Three to six bosons with a Yukawa potential in two dimensions: energy bounds

N bosons move in the two-dimensional continuum at zero total momentum, with H = Σpᵢ²/2m + Σv(rᵢⱼ) and
v(r) = −1.3 exp(−r)/r.
Units are ħ = m = 1. Bound the ground-state energy E for N = 3 to 6, and decide which clusters are stable.

Bounds and ranges are rounded outwards (lower ends down, upper ends up), with pair levels and h's gap to the continuum rounded down, and ⟨h⟩ and its terms up. Percentages come from the printed numbers, and those after ≤ are rounded up.

Pair bounds. E is at least the number of pairs times the lowest level of h = −a∇² + v. Dropping each pair's overall motion gives a = 1/(N − 1); the Hall–Post identity Σ(pᵢ − pⱼ)² = NΣpᵢ² − (Σpᵢ)² drops nothing and gives a = 2/N. From above, exp(−Σrᵢⱼ²/2Ns) gives each pair ⟨h⟩ = a/2s + ⟨v⟩. Percentages are gaps to the best upper bound, relative to its size.

N = 3. With a = 0.5, E ≥ 3 × (−2.293) = −6.879 (71%); with a ≈ 0.6667, E ≥ 3 × (−1.507) = −4.521 (12%, 0.01 s). At s = 0.19, E ≤ 3 × (1.755 − 2.724) = −2.907; a function of Σrᵢⱼ² reaches −3.675.

N = 4. With a ≈ 0.3333, E ≥ 6 × (−3.92) = −23.52 (100%); with a = 0.5, E ≥ 6 × (−2.30) = −13.80 (17%, <0.01 s). At s = 0.102, E ≤ 6 × (2.451 − 4.023) = −9.432; a function of Σrᵢⱼ² reaches −10.795.

N = 5. With a = 0.25, E ≥ 10 × (−5.58) = −55.80 (114%); with a = 0.4, E ≥ 10 × (−3.11) = −31.10 (19%, 0.01 s). At s = 0.0633, E ≤ 10 × (3.160 − 5.356) = −21.960; a function of Σrᵢⱼ² reaches −24.088.

N = 6. With a = 0.2, E ≥ 15 × (−7.25) = −108.75 (123%); with a ≈ 0.3333, E ≥ 15 × (−3.92) = −58.80 (20%, 0.01 s). At s = 0.0434, E ≤ 15 × (3.841 − 6.673) = −42.480; a function of Σrᵢⱼ² reaches −45.544.

Upper bounds from sums of K Gaussians exp(−Σcᵢⱼrᵢⱼ²), symmetrized as needed:
system | K | E ≤ | gap to the best lower bound | time
N = 3 | 1 | −2.911 | 40% | 0.01 s
N = 3 | 4 | −3.975 | 14% | 0.08 s
N = 3 | 12 | −4.019 | 12% | 0.3 s
N = 3 | 32 | −4.020 | 12% | 1.7 s
N = 4 | 1 | −9.43 | 37% | 0.01 s
N = 4 | 4 | −11.70 | 18% | 0.2 s
N = 4 | 10 | −11.76 | 17% | 1.3 s
N = 4 | 24 | −11.76 | 17% | 6.9 s
N = 5 | 1 | −21.96 | 35% | 0.03 s
N = 5 | 2 | −25.66 | 21% | 0.5 s
N = 5 | 6 | −26.01 | 20% | 3.7 s
N = 5 | 14 | −26.04 | 19% | 27 s
N = 6 | 1 | −42.49 | 33% | 0.3 s
N = 6 | 2 | −48.40 | 21% | 7.4 s
N = 6 | 4 | −48.78 | 21% | 28 s
N = 6 | 7 | −48.87 | 20% | 81 s
Temple's inequality is not used, as it needs ⟨H²⟩, which for this potential and these states diverges.

Uncertified moments, in h's lowest level / in the last trial state:
N | ⟨T⟩ | rms r | R: probability of r < R
3 | 6.928 / 6.413 | 0.6780 / 0.6568 | 0.14: 0.097 / 0.083; 0.45: 0.495 / 0.476; 1.3: 0.947 / 0.958
4 | 19.18 / 17.16 | 0.4934 / 0.4721 | 0.1: 0.092 / 0.072; 0.33: 0.494 / 0.467; 0.96: 0.950 / 0.966
5 | 40.70 / 35.70 | 0.3888 / 0.3696 | 0.083: 0.100 / 0.074; 0.26: 0.492 / 0.459; 0.75: 0.949 / 0.968
6 | 74.04 / 64.09 | 0.3212 / 0.3040 | 0.069: 0.100 / 0.071; 0.22: 0.503 / 0.467; 0.62: 0.949 / 0.971
Dividing ⟨h⟩'s excess by h's even-parity gap bounds the chance that a pair is outside that level: (−1.3400 + 1.507)/1.506 ≤ 12% for N = 3, (−1.960 + 2.30)/2.29 ≤ 15% for N = 4, (−2.604 + 3.11)/3.10 ≤ 17% for N = 5 and (−3.258 + 3.92)/3.91 ≤ 17% for N = 6.

Results. Two particles have energy in [−0.76630, −0.76629]. For N = 3, −4.521 ≤ E ≤ −4.020: it is 3.25 to 3.76 below its lowest break-up threshold. For N = 4, −13.80 ≤ E ≤ −11.76: it is 7.2 to 9.8 below its lowest break-up threshold. For N = 5, −31.10 ≤ E ≤ −26.04: it is 12.2 to 19.4 below its lowest break-up threshold. For N = 6, −58.80 ≤ E ≤ −48.87: it is 17 to 33 below its lowest break-up threshold.